Pairing of 28 active electrons in levels of a periodic 4×6 tight-binding lattice: quasi-spin bounds

Above two frozen levels, the model keeps seven levels at ε = 0, 1, 2, 3, 4, 5, 6 (in model units), with room for 2, 6, 2, 6, 2, 2, 1 time-reversed pairs. Of the 28 electrons, two in level 2 stay unpaired (seniority 2), and their fixed energy 2 is left out. With p_j pairs in level j, and S₊ = Σ S_j₊ creating a pair in any state,
H = 2 p₂ + 4 p₃ + 6 p₄ + 8 p₅ + 10 p₆ + 12 p₇ − G S₊S₋, G = 0.15.
Bound the lowest energy E in this sector.

Bounds are rounded outwards (lower ones down, upper ones up), and the terms that go into them to the safe side. Gaps come from the printed numbers, unless stated otherwise.

Blocking leaves Ω = 2, 4, 2, 6, 2, 2, 1 places for 13 pairs. The levels are quasi-spins 1, 2, 1, 3, 1, 1, 1/2, with S_j₊S_j₋ = p_j(Ω_j − p_j + 1). The Fermi sea p = (2, 4, 2, 5, 0, 0, 0) gives E ≤ 46 − 0.15·(2·1 + 4·1 + 2·1 + 5·2) = 43.3. The total quasi-spin is ≤ 19/2, so its Casimir gives S₊S₋ ≤ 13·7 = 91 and E ≥ 46 − 0.15·91 = 32.35. The state φ that attains 91 fills each level to 13/19, and has energy (13/19)·100 − 13.65 ≤ 54.772.

Schur complement. The state φ draws 13 of 19 places without replacement, so its energy variance is (13·6/18)·[736/19 − (100/19)²] ≤ 47.8228. Orthogonal to φ the quasi-spin is ≤ 17/2, so S₊S₋ ≤ 12·6 and H ≥ 46 − 0.15·72 = 35.2. With φ's energy rounded down, the lower root of (54.771 − E)(35.2 − E) = 47.8228 gives E ≥ 33.003.

Cauchy–Schwarz. Here the hole ordering S₊S₋ = S₋S₊ + 7 does better. With weights w = 0.04, 0.1, 0.08, 0.29, 0.18, 0.18, 0.13 of sum 1, S₋S₊ ≤ Σ S_j₋S_j₊/w_j, so H ≥ Σ f_j(p_j) − 1.05 with convex f_j:
f₁ = −(0.15/0.04)(p + 1)(2 − p), increments 0, 7.500
f₂ = 2 p − (0.15/0.1)(p + 1)(4 − p), increments −1.000, 2.000, 5.000, 8.000
f₃ = 4 p − (0.15/0.08)(p + 1)(2 − p), increments 4.000, 7.750
f₄ = 6 p − (0.15/0.29)(p + 1)(6 − p), increments 3.931, 4.966, 6.000, 7.034, 8.069, 9.103
f₅ = 8 p − (0.15/0.18)(p + 1)(2 − p), increments 8.000, 9.667
f₆ = 10 p − (0.15/0.18)(p + 1)(2 − p), increments 10.000, 11.667
f₇ = 12 p − (0.15/0.13)(p + 1)(1 − p), increments 13.154
The 13 smallest increments end at 8.000 (next: 8.069) and give p = (2, 4, 2, 4, 1, 0, 0), so E ≥ 0 + 8 + 8 + 18.8275 + 6.3333 − 1.6667 − 1.1539 − 1.05 ≥ 37.290.

Two-level pieces. Write H as a sum of six pieces, each with one step of the spectrum and a share of G, so that E is at least the sum of their minima. With q pairs above level k, a piece is tridiagonal in q, for two quasi-spins that Perron–Frobenius makes maximal.
k | piece | quasi-spins | q | lowest ≥
1 | 2 q − 0.0015 S₊S₋ | 1, 17/2 | 11 to 13 | 21.8813
2 | 2 q − 0.006 S₊S₋ | 3, 13/2 | 7 to 13 | 13.6647
3 | 2 q − 0.0405 S₊S₋ | 4, 11/2 | 5 to 11 | 7.9911
4 | 2 q − 0.075 S₊S₋ | 7, 5/2 | 0 to 5 | −2.7295
5 | 2 q − 0.0255 S₊S₋ | 8, 3/2 | 0 to 3 | −1.3845
6 | 2 q − 0.0015 S₊S₋ | 9, 1/2 | 0 to 1 | −0.1171
Piece 1 has diagonal (21.8815, 23.889, 25.9025) and off-diagonal −0.0015·(12, √130). Shifted by −21.8813, its pivots are 0.000200, 0.388, 4.0 > 0.
Piece 5 has diagonal (−1.326, 0.3935, 2.215, 4.1385) and off-diagonal −0.0255·(√156, √240, √198). Shifted by 1.3845, its pivots are 0.0585, 0.0440, 0.0527, 3.1 > 0.
Piece 6 has diagonal (−0.117, 1.8725) and off-diagonal −0.0015·(√78). Shifted by 0.1171, its pivots are 0.000100, 0.23 > 0.
Summing all six, E ≥ 39.306.

Barta. No off-diagonal element of H is positive, so E is at least the least local energy Hψ/ψ of any ψ > 0. With the amplitude Π x_j^p_j on each placement of the 13 pairs, Hψ/ψ = Σ 2ε_j p_j − G[13 + (Σ p_j/x_j)(Σ (Ω_j − p_j) x_j)]. For x = 1, 0.802, 0.644, 0.421, 0.143, 0.1, 0.0907, the five lowest of the 405 fillings p and the highest are
(0, 2, 0, 6, 2, 2, 1): 88 − 0.15·(13 + 61.757·4.892) ≥ 40.732
(2, 0, 0, 6, 2, 2, 1): 84 − 0.15·(13 + 61.2632·4.496) ≥ 40.734
(1, 1, 0, 6, 2, 2, 1): 86 − 0.15·(13 + 61.5101·4.694) ≥ 40.740
(2, 4, 2, 1, 2, 2, 0): 58 − 0.15·(13 + 46.454433·2.1957) ≥ 40.750
(2, 4, 0, 2, 2, 2, 1): 68 − 0.15·(13 + 56.7495·2.972) ≥ 40.751
(0, 3, 2, 6, 0, 1, 1): 72 − 0.15·(13 + 42.1234·3.188) ≥ 49.906
So E ≥ 40.732.

The projected BCS state (S₁₊ + 0.74 S₂₊ + 0.48 S₃₊ + 0.23 S₄₊ + 0.073 S₅₊ + 0.037 S₆₊ + 0.025 S₇₊)¹³|blocked⟩/13! has a squared norm of about 2.66×10⁻⁸, the t¹³ coefficient of (1 + t)² (1 + 0.5476 t)⁴ (1 + 0.2304 t)² (1 + 0.0529 t)⁶ (1 + 0.005329 t)² (1 + 0.001369 t)² (1 + 0.000625 t). It has ⟨p⟩ ≈ 1.97, 3.90, 1.89, 4.68, 0.410, 0.118, 0.0274 and, from unrounded values, Σ 2ε_j⟨p_j⟩ ≤ 48.22166 and ⟨S₊S₋⟩ ≥ 42.23432, so E ≤ 48.22166 − 0.15·42.23432 ≤ 41.8866. Barta's least and greatest local energies Hψ/ψ for a converged ψ > 0 (405 components, 40 ms) give 41.8533 ≤ E ≤ 41.8534, with ⟨p⟩ ≈ 1.97, 3.91, 1.89, 4.68, 0.401, 0.120, 0.0270. That upper bound is a gain of 1.4466 on the sea, of which this projected state misses 2.3%.

The column G = 0.15 gives the gap from each lower bound above to 41.8534, as a share of that gain. The other two use their own gains, and retuned, unrounded bounds.
method | G = 0.0375 | G = 0.15 | G = 0.6 | time
Casimir | 4608% | 657% | 71% | <1 ms
Schur | 6849% | 612% | 40% | <1 ms
Cauchy–Schwarz | 1930% | 315% | 69% | 0.1 s
two-level pieces | 636% | 176% | 12% | 0.3 s
Barta | 300% | 78% | 4.4% | 0.1 s